Moment bounds for a linear bridge between formally t₂g² and t₂g⁴ ions

The cluster has eight orbitals and 10 electrons, with model parameters in eV:
- ion A: orbitals xz, yz and xy at ε = −8; U = 8, J = 1
- ligand L: orbitals x and y at ε = 0; no interaction
- ion B: orbitals xz, yz and xy at ε = −23; U = 8, J = 1
Each atom has Σ εᵢnᵢ + U Σ nᵢ↑nᵢ↓, plus Kanamori's (U − 5J/2)nᵢnⱼ − 2J Sᵢ·Sⱼ + J(c†ᵢ↑c†ᵢ↓cⱼ↓cⱼ↑ + h.c.) for each pair of its orbitals. The hopping −t Σσ (c†ᵢσ cⱼσ + h.c.) has t = 0.9 for A(xz)–L(x), A(yz)–L(y), B(xz)–L(x) and B(yz)–L(y).

E(S) is this finite model's lowest energy with total spin S, measured from −68 eV, the rounded minimum without hopping. Do high-degree operators on single atoms or bilinears between atoms give the better lower bound?

Bounds are rounded outwards (lower ones down, upper ones up). Gaps and percentages come from the printed numbers.

Writing n(s) for n electrons with spin s, the interacting atoms have these lowest energies at and near their fillings:
- A: 1(1/2) at −8; 2(0) at −9; 2(1) at −11; 3(1/2) at −6; 3(3/2) at −9
- B: 3(1/2) at −51; 3(3/2) at −54; 4(0) at −55; 4(1) at −57; 5(1/2) at −55

Without hopping, a lowest state has 2(1) on A, 4(0) on L and 4(1) on B, at −11 − 57. With it, numerical eigenvectors give E(0) ≤ −1.3028, E(1) ≤ −1.3021, E(2) ≤ −1.2812 and E(3) ≤ 0.9835. For certified lower bounds we minimize ⟨H⟩ over symmetric moments that make ⟨X†Y⟩ positive semidefinite for X and Y in one list for the whole cluster, in a state annihilated by Σnᵢ − 10, by the total Sᶻ − S and S⁺, and by operators that lead to an impossible sector. The list always has 1, c, c† and the bilinears within each atom.

One route adds the bilinears between atoms, which gives the D, Q and G conditions. The other makes each interacting atom's density matrix positive, and adds the spin-½ parts of its cubic operators c†cc and quintic ones c†c†ccc, with adjoints, in which just one orbital, a hopping one, appears an odd number of times. For example, with A's orbitals numbered in order, the commutator of c₁↑ with that atom's energy is −8c₁↑ + 8n₁↓c₁↑ + 5n₂↑c₁↑ + 6n₂↓c₁↑ − S⁻₂c₁↓ + c†₁↓c₂↓c₂↑ + 5n₃↑c₁↑ + 6n₃↓c₁↑ − S⁻₃c₁↓ + c†₁↓c₃↓c₃↑. Spin dressing adds Sᶻc↑ + S⁻c↓, with an ion's spin and another atom's hopping electron.

constraints | moments for each S | seconds | E(0) ≥ | E(1) ≥ | E(2) ≥ | gap/|E(0)|
atomic density matrices | 117, 232, 232 | 1 | −2.475 | −2.347 | −1.777 | 90%
those + cubic | 194, 386, 386 | 1.5 | −1.878 | −1.777 | −1.382 | 44%
those + cubic + quintic | 897, 1792, 1792 | 26 | −1.712 | −1.668 | −1.3557 | 31%
DQG | 157, 366, 366 | 0.8 | −1.566 | −1.526 | −1.3212 | 20%
DQG + atomic density matrices | 195, 442, 442 | 1.9 | −1.500 | −1.451 | −1.3098 | 15%
both routes | 947, 1946, 1946 | 29 | −1.454 | −1.420 | −1.2850 | 12%
both + spin dressing | 1109, 2312, 2312 | 49 | −1.431 | −1.410 | −1.2846 | 9.8%

For the singlet, which hopping takes down to −1.30 eV, the atomic route leaves 1.6 times the gap that DQG does. The trial states put the triplet 0.7 meV above the singlet, but the best bracket on E(1) is 107.9 meV wide, so the table doesn't prove that order. These are some uncertified optimal moments for S = 0, each rounded on its own, where a hop is Σσ (c†c + h.c.).

mean of | first row | with cubic | DQG | last row | trial state, symmetrized
electrons in A(xz) | 1.000 | 0.593 | 0.646 | 0.593 | 0.576
electrons in A(xy) | 0.764 | 1.000 | 0.980 | 0.998 | 1.000
electrons in L(x) | 1.618 | 1.676 | 1.701 | 1.768 | 1.810
electrons in B(xz) | 1.000 | 1.232 | 1.391 | 1.265 | 1.115
electrons in B(xy) | 2.000 | 1.998 | 1.544 | 1.751 | 2.000
spin squared on A | 3.337 | 2.216 | 2.353 | 2.187 | 2.139
spin squared on B | 2.000 | 1.394 | 1.574 | 1.647 | 1.714
hop A(xz)–L(x) | 1.112 | 1.005 | 0.872 | 0.806 | 0.674
hop L(x)–B(xz) | 1.112 | 0.845 | 0.582 | 0.617 | 0.589
spin product of A and B | −2.385 | −1.670 | −1.744 | −1.744 | −1.786

Scaling every hopping changes the comparison as follows.

S | factor | E(S) ≤ | with cubic | gap | DQG | gap
0 | 0.25 | −0.0977 | −0.1222 | 25% | −0.1074 | 9.9%
0 | 0.5 | −0.3708 | −0.507 | 37% | −0.4299 | 16%
0 | 2 | −4.2190 | −5.645 | 34% | −4.593 | 8.9%
0 | 4 | −11.8871 | −14.260 | 20% | −12.255 | 3.1%
1 | 0.25 | −0.0977 | −0.1182 | 21% | −0.1047 | 7.2%
1 | 0.5 | −0.3709 | −0.481 | 30% | −0.4184 | 13%
1 | 2 | −4.2869 | −5.444 | 27% | −4.620 | 7.8%
1 | 4 | −12.4134 | −13.879 | 12% | −12.632 | 1.8%
2 | 0.25 | −0.0977 | −0.0990 | 1.3% | −0.0998 | 2.1%
2 | 0.5 | −0.3708 | −0.3844 | 3.7% | −0.3840 | 3.6%
2 | 2 | −3.8569 | −4.184 | 8.5% | −3.9014 | 1.2%
2 | 4 | −10.1762 | −10.731 | 5.5% | −10.2018 | 0.25%